Confining the equilibrium size of ¹Σg⁺ in two electrons on charges 3/4, 3/2 and 3/4 (line)

Two electrons move in the continuum around fixed point charges: X(1), X(2) and X(3) lie on a line in that order, with spacing R. In atomic units Ĥ = h₁ + h₂ + 1/r₁₂ + C/R, with h = −∇²/2 − (3/4)/r_X(1) − (3/2)/r_X(2) − (3/4)/r_X(3). Here C/R is the centres' exact repulsion, so C is 2·(9/8)/1 + (9/16)/2 = 2.53125. The point group is D∞h, of whose rotations about the z axis only multiples of 45° are used to sort the states. E(R) is the lowest level in ¹Σg⁺ (totally symmetric). Where is its minimum, with the shape held fixed?

Bounds are rounded outwards (lower ones down, upper ones up), C is rounded down in the bound for small R, and each chord's constant term comes from its rounded slope. Gaps and the percentage come from the printed numbers, and the gaps are rounded up.

At each size, h is replaced by certified lower bounds on its levels, and 1/r₁₂ by the smaller (Q r₁₂ Q)⁻¹ on a set Q of orbital pairs. That is Bazley's lower bound on E, and it also gives a ρ below the next level. A normalized ψ of K correlated Gaussians gives the upper bound λ, with residual r = (Ĥ − λ)ψ. For a shift c that makes Ĥ + c positive, (Ĥ − E)(Ĥ − ρ)/(Ĥ + c) ≥ 0. This weighted form of Temple's inequality puts E within the gap μ(ρ + c)/(ρ − λ) of λ, for a certified μ ≥ ⟨r|(Ĥ + c)⁻¹|r⟩, rounded up far enough to cover the rounding of λ. An uncertified scan with a small basis locates the well and guides the choice of sizes. At R = 1.71, where ρ = −0.923 and c = 6.12:

K | λ | weighted gap
8 | −1.6984 | 0.0134·5.197/0.7754 ≤ 0.0899
16 | −1.7033 | 0.00263·5.197/0.7803 ≤ 0.0176
32 | −1.70436 | 0.000306·5.197/0.78136 ≤ 0.00204
64 | −1.704472 | 2.50×10⁻⁵·5.197/0.781472 ≤ 0.000167
128 | −1.7044814 | 1.75×10⁻⁶·5.197/0.7814814 ≤ 0.0000117
256 | −1.70448200 | 2.37×10⁻⁷·5.197/0.78148200 ≤ 0.00000158

The well's lowest upper bound is U = −1.70448200, at R = 1.71. Other sizes, each with its own c, can do with fewer Gaussians where they lie well above that:

R | Bazley | ρ | K | λ | weighted gap | best lower bound L | seconds
0.9 | −1.4771 | −0.249 | 16 | −1.4351 | 0.00237·5.939/1.1861 ≤ 0.0119 | −1.4470 | 5.1
1.35 | −1.7127 | −0.743 | 32 | −1.67776 | 0.000294·5.382/0.93476 ≤ 0.00170 | −1.67946 | 5.6
1.56 | −1.7352 | −0.859 | 64 | −1.700842 | 2.46×10⁻⁵·5.119/0.841842 ≤ 0.000150 | −1.700992 | 7.5
1.65 | −1.7379 | −0.898 | 128 | −1.7039246 | 1.86×10⁻⁶·5.168/0.8059246 ≤ 0.0000120 | −1.7039366 | 18
1.687 | −1.7383 | −0.914 | 256 | −1.70439062 | 2.29×10⁻⁷·5.186/0.79039062 ≤ 0.00000151 | −1.70439213 | 55
1.702 | −1.7383 | −0.920 | 256 | −1.70446642 | 2.97×10⁻⁷·5.193/0.78446642 ≤ 0.00000197 | −1.70446839 | 57
1.7075 | −1.7384 | −0.922 | 256 | −1.70447894 | 2.89×10⁻⁷·5.196/0.78247894 ≤ 0.00000192 | −1.70448086 | 54
1.71 | −1.7384 | −0.923 | 256 | −1.70448200 | 2.37×10⁻⁷·5.197/0.78148200 ≤ 0.00000158 | −1.70448358 | 53
1.719 | −1.7382 | −0.927 | 256 | −1.70447955 | 2.05×10⁻⁷·5.201/0.77747955 ≤ 0.00000138 | −1.70448093 | 59
1.724 | −1.7382 | −0.928 | 256 | −1.70446925 | 2.57×10⁻⁷·5.204/0.77646925 ≤ 0.00000173 | −1.70447098 | 51
1.738 | −1.7381 | −0.934 | 256 | −1.70440766 | 2.48×10⁻⁷·5.21/0.77040766 ≤ 0.00000168 | −1.70440934 | 56
1.775 | −1.7378 | −0.948 | 128 | −1.7040257 | 1.60×10⁻⁶·5.026/0.7560257 ≤ 0.0000107 | −1.7040364 | 18
1.86 | −1.7361 | −0.979 | 64 | −1.702108 | 2.38×10⁻⁵·5.061/0.723108 ≤ 0.000167 | −1.702275 | 7.7
2.07 | −1.7270 | −1.046 | 64 | −1.693150 | 2.24×10⁻⁵·4.932/0.647150 ≤ 0.000171 | −1.693321 | 7.7
2.6 | −1.6960 | −1.173 | 32 | −1.66057 | 0.000283·5.054/0.48757 ≤ 0.00294 | −1.66351 | 5.7
3.8 | −1.6305 | −1.314 | 32 | −1.59805 | 0.000224·5.02/0.28405 ≤ 0.00396 | −1.60201 | 7.0
6.5 | −1.5805 | −1.385 | 32 | −1.53810 | 0.000101·5.226/0.15310 ≤ 0.00345 | −1.54155 | 13
12 | −1.5321 | −1.397 | 32 | −1.50434 | 2.16×10⁻⁵·5.393/0.10734 ≤ 0.00109 | −1.50543 | 5.9

Scaling lengths by R turns R²Ĥ into a kinetic energy plus R times a fixed potential, so R²E is concave and lies above its chords. Between sizes a and b, R²(E − U) is therefore at least its own chord less |U|(R − a)(b − R). Give each size with L > U the reach w = R√((L − U)/|U|), rounded down. By Cauchy–Schwarz, E stays above U between two sizes whose reaches add up to more than the step between them:

R | L − U | w | w + next w, against the step
0.9 | 0.25748200 | 0.349 | 0.512 > 0.45
1.35 | 0.02502200 | 0.163 | 0.2335 > 0.21
1.56 | 0.00349000 | 0.0705 | 0.1 > 0.09
1.65 | 0.00054540 | 0.0295 | 0.0417 > 0.037
1.687 | 0.00008987 | 0.0122 | 0.017 > 0.015
1.702 | 0.00001361 | 0.0048 | 0.00619 > 0.0055
1.7075 | 0.00000114 | 0.00139 | —
1.71 | −0.00000158 | no reach | —
1.719 | 0.00000107 | 0.00136 | 0.00574 > 0.005
1.724 | 0.00001102 | 0.00438 | 0.01568 > 0.014
1.738 | 0.00007266 | 0.0113 | 0.0399 > 0.037
1.775 | 0.00044560 | 0.0286 | 0.0955 > 0.085
1.86 | 0.00220700 | 0.0669 | 0.2339 > 0.21
2.07 | 0.01116100 | 0.167 | 0.57 > 0.53
2.6 | 0.04097200 | 0.403 | 1.334 > 1.2
3.8 | 0.10247200 | 0.931 | 2.931 > 2.7
6.5 | 0.16293200 | 2 | 6.1 > 5.5
12 | 0.19905200 | 4.1 | —

For small R, uniting the centres and dropping the electrons' repulsion (1s², charge 3) gives E ≥ −9 + 2.5312/R, which is at least 3.65 up to R = 0.2. Its reach there is 0.354, and 0.703 > 0.7 joins it to R = 0.9. Over R ≤ 12, then, E is lowest between R = 1.7075 and 1.719 (±0.34%), which proves a local minimum. The chords there, rounded down to R²E ≥ 4.98221810 − 5.82824476R and 5.00882462 − 5.84380413R, keep E above −1.7044837 and −1.7044941, so that minimum is in [−1.7044941, −1.70448200]. Reaching R = 12 from there costs at least 0.19905200. Bazley's bounds alone first exceed U at R = 0.9 and 2.6, going outwards.